The equation of state of the Kondo lattice model on the comb

Spin-½ electrons move on an infinite one-dimensional lattice with sites A and B in each cell. Each site i also has a localized spin ½, labelled i′. Each cell's bonds, with the far end's cell offset in brackets, are of two types:
  α (backbone): A–A(1), with t = 1
  β (teeth): A–B, with t = 1.5
Coordination numbers are 3 for A, and 1 for B.

  H = −Σ_bonds t T_ij + Σ_sites J_K S_i·S_i′,

with T_ij = Σ_σ (c†_iσ c_jσ + h.c.), n_i = n_i↑ + n_i↓ and S_i the spin at i. Here J_K = −8. Let e(n) be the ground-state energy per site at n electrons per site. What do bounds on it prove about the chemical potential, the charge gap at n = 1 and phase separation?

Bounds are rounded outwards (lower ones down, upper ones up), and the lines' intercepts down; a tiny safety margin can shift even round values. Percentages come from the printed numbers.

Lower bounds come from Anderson's argument. In a symmetry-averaged state equivalent terms have equal means, so one cell of H − μ Σ n_i has the same mean as any cluster operator h with the same total coefficient for each type of term. That mean is at least the lowest level of h over all particle numbers. The coefficients are optimized on the sites A0 B0 A1, and then on A0 B0 A1 B1 A2, there with T_ij and S_i·S_j allowed on further pairs, in 7 s a point. Sites are named by position, so B1 is site B of cell 1. Upper bounds are from matrix-product states of bond dimension up to 56. The gap between the two is given relative to the energy that the upper bound gains over uncorrelated sites, filled at random so as to minimize just the on-site terms.

At n = 1, with sites numbered from 1 as listed, the coefficients on three sites round to
  h = −T_13 − 1.5 T_12 − 7.65 S_1·S_1′ − 0.35 S_3·S_3′ − 8 S_2·S_2′.
With 0, 1, 2, … electrons the lowest levels are about 0.00, −3.60, −5.61, −5.885, −5.61, −3.60, 0.00. The proved minimum gives e ≥ −5.8849/2 ≥ −2.943.

The table's other lower bounds, including all those on 5 sites, come from separate certificates that are not shown. Unless stated otherwise, what follows uses the better lower bound in each row. Each certificate holds at every density, as a line of slope μ below e(n).
n | lower bound, 3 sites | lower bound, 5 sites | upper bound | uncorrelated sites | gap | the better bound's line
1/6 | −0.801 | −0.801 | −0.757 | −0.333 | 10% | −0.001 − 4.803n
1/4 | −1.201 | −1.119 | −1.072 | −0.500 | 8.2% | −0.222 − 3.588n
1/3 | −1.533 | −1.416 | −1.357 | −0.667 | 8.6% | −0.248 − 3.505n
1/2 | −2.055 | −1.921 | −1.885 | −1.000 | 4.1% | −0.711 − 2.421n
2/3 | −2.478 | −2.267 | −2.212 | −1.333 | 6.3% | −1.003 − 1.896n
3/4 | −2.612 | −2.418 | −2.370 | −1.500 | 5.5% | −1.11 − 1.745n
1 | −2.943 | −2.774 | −2.757 | −2.000 | 2.2% | −2.774
7/6 | −2.741 | −2.557 | −2.506 | −1.667 | 6.1% | −4.401 + 1.58n
5/4 | −2.612 | −2.418 | −2.370 | −1.500 | 5.5% | −4.6 + 1.745n
Exactly, e(0) = 0 and e(2) = 0.

Since e is convex, its slopes on either side of n lie between those of any chords to a lower and a higher density. The best chords give:
  n = 1/6: μ ≥ (−0.801 − 0)/(1/6) ≥ −4.81 and μ ≤ (−1.357 + 0.801)/(1/6) ≤ −3.33
  n = 1/4: μ ≥ (−1.119 + 0.757)/(1/12) ≥ −4.35 and μ ≤ (−1.885 + 1.119)/0.25 ≤ −3.06
  n = 1/3: μ ≥ (−1.416 + 0.757)/(1/6) ≥ −3.96 and μ ≤ (−1.885 + 1.416)/(1/6) ≤ −2.81
  n = 1/2: μ ≥ (−1.921 + 1.357)/(1/6) ≥ −3.39 and μ ≤ (−2.370 + 1.921)/0.25 ≤ −1.79
  n = 2/3: μ ≥ (−2.267 + 1.885)/(1/6) ≥ −2.30 and μ ≤ (−2.757 + 2.267)/(1/3) ≤ −1.47
  n = 3/4: μ ≥ (−2.418 + 1.885)/0.25 ≥ −2.14 and μ ≤ (−2.757 + 2.418)/0.25 ≤ −1.35
  n = 1: μ ≥ (−2.774 + 2.370)/0.25 ≥ −1.62 and μ ≤ (−2.506 + 2.774)/(1/6) ≤ 1.61
  n = 7/6: μ ≥ (−2.557 + 2.757)/(1/6) ≥ 1.20 and μ ≤ (−2.370 + 2.557)/(1/12) ≤ 2.25
  n = 5/4: μ ≥ (−2.418 + 2.757)/0.25 ≥ 1.35 and μ ≤ (0 + 2.418)/0.75 ≤ 3.23
The charge gap at n = 1, the jump of the slope, is at most 1.61 + 1.62 = 3.23. Chords cannot show that it is positive.

If two densities coexist, e is linear between them. That rules out these pairs, and any that enclose them:
  0 and 1/4: mixed with weights 1/3 and 2/3, they have energy at least −0.746, but e(1/6) ≤ −0.757;
  1/3 and 2/3: mixed with weights 1/2 and 1/2, they have energy at least −1.842, but e(1/2) ≤ −1.885;
  1/2 and 1: mixed with weights 1/2 and 1/2, they have energy at least −2.348, but e(3/4) ≤ −2.370;
  3/4 and 7/6: mixed with weights 2/5 and 3/5, they have energy at least −2.502, but e(1) ≤ −2.757;
  7/6 and 2: mixed with weights 9/10 and 1/10, they have energy at least −2.302, but e(5/4) ≤ −2.370.

At a given μ the density minimizes e − μn. A line a + sn and a trial value Φ of e − μn then require a + (s − μ)n ≤ Φ.
  At μ = −3.5 the state with n = 1/4 reaches −0.197, so n ≥ (−0.197 + 0.001)/(−4.803 + 3.5) ≥ 0.15 and n ≤ (−0.197 + 0.711)/(−2.421 + 3.5) ≤ 0.48.
  At μ = −2 the state with n = 1/2 reaches −0.885, so n ≥ (−0.885 + 0.248)/(−3.505 + 2) ≥ 0.42 and n ≤ (−0.885 + 1.110)/(−1.745 + 2) ≤ 0.89.
  At μ = −1 the state with n = 1 reaches −1.757, so n ≥ (−1.757 + 1.110)/(−1.745 + 1) ≥ 0.86 and n ≤ (−1.757 + 2.774)/(0 + 1) ≤ 1.02.
  At μ = 0.5 the state with n = 1 reaches −3.257, so n ≥ (−3.257 + 2.774)/(0 − 0.5) ≥ 0.96 and n ≤ (−3.257 + 4.401)/(1.58 − 0.5) ≤ 1.06.